A sum of squares for a Heisenberg magnet on a graph of nine sites and nine bonds

Site i has spin sᵢ and spin vector Sᵢ (ħ = 1). Enclose the lowest eigenvalue E₀ of
  (a) H = −S₁·S₂ + 3S₁·S₃ + 3S₂·S₄ + 2S₃·S₅ + 2S₄·S₆ + 3S₅·S₇ + 3S₆·S₇ + 2S₇·S₈ + 2S₇·S₉, with all spins 1/2
  (b) H = −S₁·S₂ − S₁·S₃ − S₂·S₄ + 2S₃·S₅ + 2S₄·S₆ + S₅·S₇ + S₆·S₇ + S₇·S₈ + S₇·S₉, with all spins 1/2

Bounds are rounded outwards (lower ones down, upper ones up). Percentages come from the rounded numbers as printed.

(a) The aim is to write the energy as a constant plus squares A†A, whose means cannot be negative. Write [i j] for 4Sᵢ·Sⱼ. For spins ½, [i j]² = 3 − 2[i j] and [i j][j k] + [j k][i j] = 2[i k]. H is unchanged by the site permutations (8 9) and (1 2)(3 4)(5 6). Average the ground state over the group that these generate, and write ≃ between operators that then have equal means. Let K = 4H ≃ −[1 2] + 6[1 3] + 4[3 5] + 6[5 7] + 4[7 8], and take
  A₁ = 12 + 3[5 7] + 2[6 7] + [7 8] + 2[7 9]
    A₁² = 198 + 54[5 7] + 40[6 7] + 22[7 8] + 40[7 9] + 12[5 6] + 6[5 8] + 12[5 9] + 4[6 8] + 8[6 9] + 4[8 9] ≃ 198 + 94[5 7] + 62[7 8] + 12[5 6] + 30[5 8] + 4[8 9]
  A₂ = 10 + 3[1 3] + 2[3 5]
    A₂² = 139 + 42[1 3] + 32[3 5] + 12[1 5]
Let W = A₁² + 2A₂², and compare it with the energy term by term:
operator | coefficient in W | in 16K
[1 2] | 0 | −16
[1 3] | 2·42 = 84 | 96
[3 5] | 2·32 = 64 | 64
[5 7] | 94 | 96
[7 8] | 62 | 64
[5 6] | 12 | 0
[5 8] | 30 | 0
[8 9] | 4 | 0
[1 5] | 2·12 = 24 | 0
1 | 198 + 2·139 = 476 | 0
So 16K ≃ W − 476 − 16[1 2] + 12[1 3] + 2[5 7] + 2[7 8] − 12[5 6] − 30[5 8] − 4[8 9] − 24[1 5]. As ⟨W⟩ ≥ 0 and each bracket is −3 or 1, 4E₀ ≥ (−476 − 16 − 36 − 6 − 6 − 12 − 30 − 4 − 24)/16 = −305/8 = −38.125.

For an upper bound, take the state with
  S₅ + S₆ + S₈ + S₉ (spin 2) and S₇ coupled to spin 3/2 up, with scalar product −3/2 and ⟨S₅ᶻ⟩ = ⟨S₆ᶻ⟩ = ⟨S₈ᶻ⟩ = ⟨S₉ᶻ⟩ = 9/20, ⟨S₇ᶻ⟩ = −3/10
  the singlets S₁·S₃ = S₂·S₄ = −3/4
In a group of sites at its largest spin p, Sᵢ acts as sᵢ/p times the group's spin, and an inner bond gives sᵢsⱼ. The moments follow from a rule: if spins p and q are coupled to total spin S with Sᶻ = S, the first has the mean z component [S(S+1) + p(p+1) − q(q+1)]/(2S + 2). A bond between separate factors of the state gives ⟨Sᵢᶻ⟩⟨Sⱼᶻ⟩. This gives ⟨H⟩ = 3·(−3/4) + 3·(−3/4) + 3·(−3/8) + 3·(−3/8) + 2·(−3/8) + 2·(−3/8) = −33/4 = −8.25.

Hence −9.5313 ≤ E₀ ≤ −8.25, a gap of 16% of the trial energy's depth below the spectrum's mean (at 0). Numerically (uncertified) E₀ ≈ −8.8372, so the lower bound has 54% of the slack.

(b) Average as before. Let K = 4H ≃ −[1 2] − 2[1 3] + 4[3 5] + 2[5 7] + 2[7 8], and take
  A₁ = 10 + [1 5] + 3[3 5] + [5 7]
    A₁² = 133 + 18[1 5] + 42[3 5] + 18[5 7] + 6[1 3] + 2[1 7] + 6[3 7]
  A₂ = 3[3 7] + 2[5 7]
    A₂² = 39 − 18[3 7] + 12[3 5] − 8[5 7]
  A₃ = 3[1 3] + 2[1 5]
    A₃² = 39 − 18[1 3] + 12[3 5] − 8[1 5]
  A₄ = 11 + [5 7] + [6 7] + 2[7 8] + 2[7 9]
    A₄² = 151 + 20[5 7] + 20[6 7] + 36[7 8] + 36[7 9] + 2[5 6] + 4[5 8] + 4[5 9] + 4[6 8] + 4[6 9] + 8[8 9] ≃ 151 + 40[5 7] + 72[7 8] + 2[5 6] + 16[5 8] + 8[8 9]
Let W = 4A₁² + A₂² + 9A₃² + 2A₄²:
operator | in W | in 72K
[1 2] | 0 | −72
[1 3] | 4·6 + 9·(−18) = −138 | −144
[3 5] | 4·42 + 12 + 9·12 = 288 | 288
[5 7] | 4·18 − 8 + 2·40 = 144 | 144
[7 8] | 2·72 = 144 | 144
[1 5] | 4·18 + 9·(−8) = 0 | 0
[1 7] | 4·2 = 8 | 0
[3 7] | 4·6 − 18 = 6 | 0
[5 6] | 2·2 = 4 | 0
[5 8] | 2·16 = 32 | 0
[8 9] | 2·8 = 16 | 0
1 | 4·133 + 39 + 9·39 + 2·151 = 1224 | 0
So 72K ≃ W − 1224 − 72[1 2] − 6[1 3] − 8[1 7] − 6[3 7] − 4[5 6] − 32[5 8] − 16[8 9]. Thus 4E₀ ≥ (−1224 − 72 − 6 − 8 − 6 − 4 − 32 − 16)/72 = −19.

For an upper bound, take 4a + 4b − 2c + d, where a = (1,8)(3,5)(4,6)(7,9), b = (2,9)(3,5)(4,6)(7,8), c = (1,2)(3,5)(4,6)(8,9), d = (1,5)(3,8)(4,6)(7,9) are products of singlets (↑↓ − ↓↑)/√2, with the free spin up. Between two of them, Sᵢ·Sⱼ is −3/4 or 3/4 times the overlap if their bonds link i to j in an odd or even number of steps, and otherwise 0. So
  ⟨a|H|a⟩ = (3/4)(−2 − 2 − 1) = −15/4
  ⟨a|b⟩ = 1/4, ⟨a|H|b⟩ = (3/16)(−1 − 2 − 2 − 1 − 1) = −21/16
  ⟨a|c⟩ = 1/4, ⟨a|H|c⟩ = (3/16)(1 − 2 − 2 + 1 − 1) = −9/16
  ⟨a|d⟩ = 1/2, ⟨a|H|d⟩ = (3/8)(−1 − 2 − 2 − 1) = −9/4
  ⟨b|H|b⟩ = (3/4)(−2 − 2 − 1) = −15/4
  ⟨b|c⟩ = 1/4, ⟨b|H|c⟩ = (3/16)(1 − 2 − 2 − 1 + 1) = −9/16
  ⟨b|d⟩ = 1/8, ⟨b|H|d⟩ = (3/32)(−1 − 1 − 2 − 2 − 1 − 1 − 1) = −27/32
  ⟨c|H|c⟩ = (3/4)(1 − 2 − 2) = −9/4
  ⟨c|d⟩ = 1/8, ⟨c|H|d⟩ = (3/32)(1 − 1 − 2 − 2 + 1 + 1 − 1) = −9/32
  ⟨d|H|d⟩ = (3/4)(−2 − 1) = −9/4
and ⟨H⟩ = [16·(−15/4) + 32·(−21/16) − 16·(−9/16) + 8·(−9/4) + 16·(−15/4) − 16·(−9/16) + 8·(−27/32) + 4·(−9/4) − 4·(−9/32) − 9/4]/[16 + 32·(1/4) − 16·(1/4) + 8·(1/2) + 16 − 16·(1/4) + 8·(1/8) + 4 − 4·(1/8) + 1] = −1431/332 ≤ −4.3102.

Hence −4.75 ≤ E₀ ≤ −4.3102, a gap of 10% of the trial energy's depth below the spectrum's mean (at 0). Numerically E₀ ≈ −4.5855, so the upper bound has 63% of the slack.